Intermediate Hamiltonians for a Woods–Saxon well

In the continuum in three dimensions, H = −21∇² + V(r), in MeV and fm, with V(r) = −50/(1 + e^((r − 2)/0.5)). Bound the lowest level E with ℓ = 0, by splitting off a solvable Coulomb Hamiltonian H₀ and projecting the rest on N functions. Errors, in brackets, are relative to the binding energy.

Bounds are rounded outwards (lower ones down, upper ones up), and the Sturmians' κ and Z in the safe direction. Errors come from the printed numbers.

Write H = H₀ + W with W > 0. By Cauchy–Schwarz, W ≥ Σ|i⟩(B⁻¹)ᵢⱼ⟨j| for any N functions, where Bᵢⱼ = ⟨i|1/W|j⟩. Bazley takes H₀'s lowest eigenstates, so the levels are bounded below by those of an N×N matrix, but capped at the first level of H₀ that is left out. Ritz's upper bound uses ⟨i|W|j⟩ in place of B⁻¹. Integrals and eigenvalues are enclosed in interval arithmetic, and errors are measured from the middle of a validated node count's interval. The tables give that matrix's lowest eigenvalue, the cap, and the resulting bounds.

For ℓ = 0, −17.15656 < E < −17.15655. The base potential −59/r leaves W = 59/r − 50/(1 + e^(2r − 4)). H₀'s levels begin −3481/84, −3481/336 and −3481/756, and its first two reduced radial functions are r e^(−59r/42) and (1 − 59r/84)r e^(−59r/84). In the first, ⟨1/W⟩ ≈ 0.113086, whose inverse 8.84283 replaces ⟨W⟩ ≈ 42.0382. For N = 2, with normalized functions, B ≈ [[0.113086, −0.0193908], [−0.0193908, 0.0879004]] and B⁻¹ ≈ [[9.19047, 2.02741], [2.02741, 11.8238]].
N | matrix's lowest | cap | lower | Ritz
1 | −32.60 | −3481/336 | −32.6 (90%) | 0.6 (103%)
2 | −32.37 | −3481/756 | −32.4 (89%) | −8.5 (50%)
3 | −32.29 | −3481/1344 | −32.3 (88%) | −9.2 (46%)
4 | −32.25 | −3481/2100 | −32.3 (88%) | −9.5 (45%)
6 | −32.21 | −3481/4116 | −32.3 (88%) | −9.6 (44%)

The deeper base −260/r, tuned for N = 6, has the levels −16900/21, −4225/21 and −16900/189. In its lowest state, ⟨1/W⟩ ≈ 0.000991878, whose inverse 1008.19 replaces ⟨W⟩ ≈ 1561.03. For N = 2, with normalized functions, B ≈ [[0.000991878, −0.000407819], [−0.000407819, 0.00450176]] and B⁻¹ ≈ [[1047.19, 94.8663], [94.8663, 230.729]].
N | matrix's lowest | cap | lower | Ritz
1 | 203.4 | −4225/21 | −202 (1080%) | 757 (4510%)
2 | −6.60 | −16900/189 | −89.5 (422%) | 6.7 (139%)
3 | −17.648 | −4225/84 | −50.3 (193%) | −16.77 (2.3%)
4 | −17.655 | −676/21 | −32.2 (88%) | −16.78 (2.2%)
6 | −17.658 | −16.4237 | −17.66 (2.9%) | −16.82 (2.0%)
The cap sets the lower bound on E at N = 1, 2, 3 and 4.

Bound Coulomb states are not complete, but the Sturmians Sₙ, which are r e^(−κr) times Laguerre polynomials orthonormal in the weight 1/r, are. With a base −Z/r, they make H₀ + 21κ² diagonal, with entries 42κ(n + 1) − Z for n = 0, 1, …. Projecting W on Sₙ/r then proves E ≥ −21κ² if that diagonal plus B⁻¹ is positive, and no omitted entry is negative. Any Z ≥ 56 keeps W positive, and Z is taken about as large as the omitted entries allow. The Ritz column uses its own κ, at which −21κ² is its result. For N = 1, κ = 0.951 and Z = 79 give the entries −39.058 and 0.884, and B⁻¹ ≈ 39.0833 lifts the first to 0.025. For N = 2, κ = 0.9119 and Z = 114 give the entries −75.7002, −37.4004 and 0.8994. Then B ≈ [[0.013148146, −0.00097599794], [−0.00097599794, 0.011270775]], and the sum [[0.848208, 6.62874], [6.62874, 51.8987]] has determinant 0.081.
N | κ | Z | lower | Sturmian Ritz | time
1 | 0.951 | 79 | −19.0 (11%) | −15.0 (13%) | 0.2 s
2 | 0.9119 | 114 | −17.47 (1.8%) | −15.2 (11%) | 0.5 s
3 | 0.9063 | 152 | −17.249 (0.54%) | −16.74 (2.4%) | 0.9 s
4 | 0.9051 | 190 | −17.204 (0.28%) | −17.059 (0.57%) | 1.2 s
6 | 0.90406 | 265 | −17.1639 (0.043%) | −17.097 (0.35%) | 1.7 s
From below, two Sturmians beat the best result with six bound states.